Casimir bounds for spins 2 on a 2×4 grid

All 8 sites have spin s = 2. H = Σ J Sᵢ·Sⱼ over 10 bonds:
J = 1 on 1–2, 1–5, 2–3, 2–6, 3–4, 3–7, 4–8, 5–6, 6–7, 7–8
Bound E₀, the lowest of its 390,625 energies, by splitting H into solvable pieces.

Bounds are rounded outwards (lower ones down, upper ones up). Gaps, the slack and its shares come from the printed numbers.

If H is a sum of pieces, E₀ is at least the sum of their lowest eigenvalues. S(A) sums the spins on the sites A, so S(A)² = Σ s(s+1) + 2Σ Sᵢ·Sⱼ. Two such spins of sizes a and b, coupled to c (written a ⊗ b → c), have S(A)·S(B) = [c(c+1) − a(a+1) − b(b+1)]/2. Images are under the 4 symmetries generated by (1 4)(2 3)(5 8)(6 7) and (1 5)(2 6)(3 7)(4 8).

Minimizing each bond, E₀ ≥ −10×2×(2 + 1) = −60. That would need S₂·S(1,3,6) = −3×6 = −18, below its minimum −14.

A star is a site with some of its neighbours. A linear program shares the couplings among stars:
  0.5 S₂·S(1,3,6) ≥ −0.5×2×(6 + 1) = −7; likewise S₃·S(2,4,7), S₆·S(2,5,7) and S₇·S(3,6,8)
  0.5 S₁·S(2,5) ≥ −0.5×2×(4 + 1) = −5; likewise S₄·S(3,8), S₅·S(1,6) and S₈·S(4,7)
Pairs in several pieces get their full J: 2×0.5 = 1 on 1–2, 1–5, 2–3, 2–6 (and pairs equivalent by symmetry). So E₀ ≥ −4×7 − 4×5 = −48. Bicliques such as S(1,6)·S(2,5) gain nothing.

Any state's mean energy bounds E₀ from above. A collinear state with 2, 4, 5, 7 down satisfies every bond and gives −10×4 = −40. In a coupled state Sᵢ acts as gᵢS(A) (projection theorem), with g = 1 at first. Joining A to B adds the energy K times the product S(A)·S(B), where K = Σ J gᵢgⱼ over the bonds between them:
  Align S(1,6) to 4: g = 1/2.
  Align S(4,7) to 4: g = 1/2.
  S(4,7) with S₈, 4 ⊗ 2 → 2: product (6 − 20 − 6)/2 = −10, K = 2×1×(1/2) = 1, energy −10; g scales by (20 − 10)/6 = 5/3 and −2/3.
  S₂ with S(4,7,8), 2 ⊗ 2 → 4: product (20 − 6 − 6)/2 = 4, K = 0, energy 0; g scales by 1/2 and 1/2.
  S(2,4,7,8) with S₃, 4 ⊗ 2 → 2: product (6 − 20 − 6)/2 = −10, K = 1×(1/2) + 2×1×(5/12) = 4/3, energy −40/3; g scales by (20 − 10)/6 = 5/3 and −2/3.
  S(2,3,4,7,8) with S₅, 2 ⊗ 2 → 4: product (20 − 6 − 6)/2 = 4, K = 0, energy 0; g scales by 1/2 and 1/2.
  S(1,6) with S(2,3,4,5,7,8), 4 ⊗ 4 → 0: product (0 − 20 − 20)/2 = −20, K = 2×1×(5/12)×(1/2) + 2×1×(1/2)×(1/2) + 1×(25/72)×(1/2) = 157/144, energy −785/36.
So E₀ ≤ −10 − 40/3 − 785/36 = −1625/36, with S = 0.

method | certified E₀ | relative gap to −46.767
10 bonds | ≥ −60.000 | 28%
+ 20 stars | ≥ −48.000 | 2.6%
+ 3 bicliques | ≥ −48.000 | 2.6%
+ mixtures of S(A)², S(B)², S(A)·S(B) (<0.1 s) | ≥ −48.000 | 2.6%
SDP, ⟨O†O⟩ ≥ 0 for O linear in the spins (10 moments, <0.1 s) | ≥ −60.001 | 28%
SDP, O quadratic (128 moments, <0.1 s) | ≥ −46.834 | 0.14%
collinear | ≤ −40.000 | 14%
coupled | ≤ −45.138 | 3.5%
matrix-product state (72 multiplets kept, S = 0, 0.5 s) | ≤ −46.767 | 0

Uncertified ⟨Sᵢ·Sⱼ⟩, averaged over images, in the matrix-product state (coupled state in brackets): −4.69 (−4.58) on 1–2, −5.05 (−5.00) on 1–5, −4.40 (−4.24) on 2–3, −4.55 (−4.17) on 2–6. The last split's slack, −46.767 + 48 = 1.233, divides among its pieces by how far their means in that state (from unrounded correlations) exceed their minima:
piece | mean | minimum | share with images
0.5 S₂·S(1,3,6) | −6.819 | −7 | 59%
0.5 S₁·S(2,5) | −4.873 | −5 | 41%